Frustrating spins 1 on a doubly bridged pair of tetrahedra

All 8 sites have spin s = 1. H = Σ J Sᵢ·Sⱼ over 14 bonds:
J = 1 on 1–3, 1–4, 2–3, 2–4, 3–6, 4–5, 5–7, 5–8, 6–7, 6–8
J = x on 1–2, 3–4, 5–6, 7–8
As x rises from 0, bound the first point x* at which the ground state's total spin changes.

Bounds are rounded outwards (lower ones down, upper ones up), and the intercepts and slopes of the states' lines are rounded up.

Write H = A + xB. For x ≤ 0, Lieb–Mattis applies to the sublattices {1,2,5,6} and {3,4,7,8}, of spins 4×1 = 4 and 4×1 = 4, so S = 0. Let E be the lowest energy with S = 0, and F that of the other 8 sectors. Certified diagonalization (<0.1 s) gives, at x = 0:
S | multiplets | energy ≥ | slope ⟨B⟩ ≤
0 | 91 | −13.288 | 3.919
1 | 232 | −12.762 | 3.905
2 | 280 | −11.617 | 3.870
3 | 238 | −9.776 | 3.838
The 5 sectors left out have energy ≥ −7.213.

Split B into solvable pieces:
  S₁·S₂ ≥ −1×(1 + 1) = −2; likewise S₇·S₈
  S₃·S₄ ≥ −1×(1 + 1) = −2; likewise S₅·S₆
So B ≥ −2×2 − 2×2 = −8. By Weyl, F ≥ −12.762 − 8x while E's state at x = 0 gives E ≤ −13.287 + 3.919x, so x* ≥ 0.525/11.919 ≥ 0.0440.

E and F are concave, so they lie above their chords and below their states' lines ⟨A⟩ + x⟨B⟩. The spin holds while one of E's lines is under F's chords, and has changed once one of F's lines is under E's chords.
x = 2: E ≥ −17.292 with line −2.285 − 7.502x, and F ≥ −15.702 (S = 1) with line −2.046 − 6.827x.
  −13.287 + 3.919x minus F's chord is −0.525 at 0 and 10.253 at 2, so x* ≥ 2×0.525/10.778 ≥ 0.097.
x = 1: E ≥ −10.001 with line −2.999 − 6.999x, and F ≥ −9.294 (S = 1) with line −3.76 − 5.533x.
  [0, 1] is safe: at worst, where two of E's lines meet at 10.288/10.918, −9.594 < −9.495.
  [1, 2] is safe: at worst, at 1, −9.998 < −9.294.

So S = 0 for every x up to 2, and x* is larger, if it exists. Classical spins start to cant near 1.00. Further diagonalization finds a ground state with S = 0 at x = 3, 5 and 10.